Delsarte–Yudin bounds for 136 particles on the sphere S⁴ with the logarithmic repulsion −ln r

N = 136 classical particles lie on the unit sphere in ℝ⁵, and r is the chord between two. The energy E sums −ln r over all 9180 pairs, and E₀ is its minimum.

Bounds are rounded outwards (lower ones down, upper ones up). Gaps come from the printed bounds, and shares of the gap are rounded so that they add up.

With t = x·y = 1 − r²/2, a pair has f(t) = −½ ln(2 − 2t). The zonal polynomials of S⁴ are P₁ = t, P₂ = (5t² − 1)/4, P₃ = (7t³ − 3t)/4, P₄ = (21t⁴ − 14t² + 1)/8, P₅ = (33t⁵ − 30t³ + 5t)/8, P₆ = (429t⁶ − 495t⁴ + 135t² − 5)/64, … By the addition theorem, each structure factor S_k = 1 + (1/68) Σ_pairs P_k(t) is a sum of squares. For h = Σ c_k P_k,
E = 9248 c₀ − 68 h(1) + Σ_pairs (f − h) + 68 Σ_(k≥1) c_k S_k,
so E₀ ≥ 9248 c₀ − 68 h(1) if h ≤ f and c₁, c₂, … ≥ 0.

Where should h touch f? The uniform moments are ⟨t^j⟩ = 0, 1/5, 0, 3/35, 0, 1/21, 0, 1/33, 0, … If S₁ to S_m vanished, a particle's 135 partners would have Σ t^j = 136⟨t^j⟩ − 1 = −1, 131/5, −1, 373/35, −1, 115/21, −1, 103/33, −1, … up to j = m. Rule m, the Gauss or Radau quadrature for these sums, puts w partners at each root t of a polynomial. As f's derivatives are nonnegative, its Hermite interpolant there is an h ≤ f. Each has c_k ≥ 0, and proves E₀ ≥ 68 Σ w f. The last column is the rule's own 1 + Σ w P_(m+1)(t), which no real configuration can make negative. All entries are calculated from the unrounded t and w.
m | polynomial | t (w) | f(t) | lower bound | S_(m+1)
1 | 135t + 1 | −0.007 (135) | −0.3503 | −3216 | −33
2 | (t + 1)(335t − 63) | −1 (22.21), 0.188 (112.79) | −0.6931, −0.2424 | −2907 | −36
3 | 325t² + 10t − 63 | −0.456 (66.28), 0.425 (68.72) | −0.5344, −0.06974 | −2734.4 | −15
4 | (t + 1)(441t² − 106t − 63) | −1 (6.52), −0.276 (76.75), 0.517 (51.73) | −0.6931, −0.4686, 0.01708 | −2692.9 | −15
5 | 406t³ + 35t² − 164t − 5 | −0.665 (29.99), −0.030 (70.41), 0.610 (34.6) | −0.6016, −0.3615, 0.1237 | −2666.8 | −7.4
6 | (t + 1)(1113t³ − 231t² − 371t + 33) | −1 (2.49), −0.529 (41.43), 0.086 (63.51), 0.650 (27.57) | −0.6931, −0.5588, −0.3015, 0.1785 | −2659.12 | −6.9
7 | 903t⁴ + 210t³ − 532t² − 70t + 33 | −0.783 (13.87), −0.336 (46.97), 0.204 (52.17), 0.682 (21.99) | −0.6356, −0.4914, −0.2327, 0.2268 | −2655.15 | −2.5
8 | (t + 1)(1089t⁴ + 24t³ − 594t² − 8t + 33) | −1 (0.94), −0.699 (19.63), −0.258 (46.63), 0.244 (47.34), 0.691 (20.47) | −0.6931, −0.6115, −0.4612, −0.2070, 0.2405 | −2654.431 | 0.45
At m = 9, 1023t⁵ + 1155t⁴ − 510t³ − 630t² + 15t + 35 has a root outside (−1, 1). Rule 8 has S₁₀ = 8.1, S₁₁ = −0.42, S₁₂ = −2.4, S₁₃ = 0.27, S₁₄ = 2.4.

For an explicit h of degree 5, round the nodes to −0.7, −0.7, 0, 0, 0.6, 0.6 (doubled where h is tangent). Calculated unrounded and shown to 5 decimals, f's divided differences are
order 0: −0.61189, −0.61189, −0.34657, −0.34657, 0.11157, 0.11157
order 1: 0.29412, 0.37902, 0.5, 0.76358, 1.25
order 2: 0.12129, 0.17283, 0.43929, 0.81071
order 3: 0.07363, 0.20497, 0.61902
order 4: 0.10103, 0.3185
order 5: 0.16728
h = −0.61189 + 0.29412(t + 0.7) + 0.12129(t + 0.7)² + 0.07363(t + 0.7)²t + 0.10103(t + 0.7)²t² + 0.16728(t + 0.7)²t²(t − 0.6)
= −0.34657 + 0.5t + 0.22469t² + 0.15653t³ + 0.23486t⁴ + 0.16728t⁵
= −0.2815 + 0.60691 P₁ + 0.30501 P₂ + 0.17634 P₃ + 0.08947 P₄ + 0.04055 P₅.
Here f − h = (t + 0.7)²t²(t − 0.6)² f⁽⁶⁾(ξ)/720 ≥ 0, h(1) = 0.9368 and E₀ ≥ −2668.

Rule 8 violates S₁₁ ≥ 0. Linear programs go further, with h ≤ f proved in interval arithmetic.
degree | k > 8 held at S_k ≈ 0 | nearest shells t (w) with w ≥ 0.01, uncertified | lower bound | next S_k ≤ −0.002 (k ≤ 26) | seconds
11 | 11 | −0.256 (46.51), 0.244 (47.22), 0.691 (20.45) | −2654.424 | S₁₂ = −2.8 | 0.07
12 | 11, 12 | −0.144 (29.54), 0.262 (43.6), 0.693 (20.02) | −2654.309 | S₁₃ = −1.4 | 0.04
13 | 11, 12, 13 | −0.058 (23.54), 0.276 (40.29), 0.694 (19.78) | −2654.253 | S₁₄ = −0.86 | 0.05
14 | 11, 12, 13, 14 | −0.01 (21.93), 0.284 (38.09), 0.695 (19.66) | −2654.232 | S₂₁ = −0.22 | 0.06
26 | 11, 12, 13, 14, 21 | −0.005 (21.56), 0.285 (37.9), 0.695 (19.66) | −2654.231 | – | 0.1

The best of 507 numerical descents has, numerically, 37 kinds of site, with t from −0.998 to 0.781. Its verified energy gives −2654.231 ≤ E₀ ≤ −2653.518. Random positions average −2538.1, so the correlation energy (the amount that the upper bound saves) is 115.4. Relative to the correlation energy, the gap is 487% at degree 1, 220% at 2, 70% at 3, 34% at 4, 12% at 5, 4.9% at 6, 1.4% at 7, 0.79% at 8, 0.79% at 11, 0.69% at 12, 0.64% at 13, 0.62% at 14 and 0.62% at 26.

Of the remaining gap of 0.713, Σ (f − h) supplies 50.9% (all shares are uncertified, and from unrounded values). Here the trial's pairs are assigned to the relaxed optimum's nearest shell in t:
r | partners, relaxed | partners, trial | share of gap
0.781 | 19.7 | 20.25 | 40.6%
1.196 | 37.9 | 36.75 | 9.1%
1.418 | 21.6 | 24.37 | 0.5%
1.619 | 32.8 | 18.68 | 0.1%
1.671 | 4.75 | 18.06 | 0.1%
1.840 | 14.9 | 10.44 | 0.1%
1.914 | 2.85 | 6.12 | 0.3%
2.000 | 0.61 | 0.34 | 0.1%
The S_k supply 49.1%, with 8.1% from those that the next table leaves out. Forbidding P_k at degree 26 adds the last column to the relative gap. A 0 means zero within the solvers' tolerance.
k | c_k | relaxed S_k | trial S_k | share of gap | loss
1 | 0.616 | 0 | 0 | 0% | 2100%
2 | 0.327 | 0 | 6.4×10⁻⁶ | under 0.1% | 403%
6 | 0.0426 | 0 | 0.010 | 4.1% | 9.6%
7 | 0.0179 | 0 | 0.040 | 6.9% | 3.3%
8 | 0.00467 | 0 | 0.27 | 11.9% | 0.30%
9 | 0 | 1.7 | 2.8 | 0% | 0
10 | 0 | 5.5 | 2.6 | 0% | 0
11 | 0.00118 | 0 | 0.93 | 10.5% | 0.044%
12 | 0.00172 | 0 | 0.47 | 7.6% | 0.17%

No slack term can exceed the gap, so a ground state has every r ≥ 0.16 (by interval bounds on the last f − h; the trial's least is 0.663) and S₁ ≤ 0.713/(68c₁) ≤ 0.018, or |Σx| ≤ 1.6.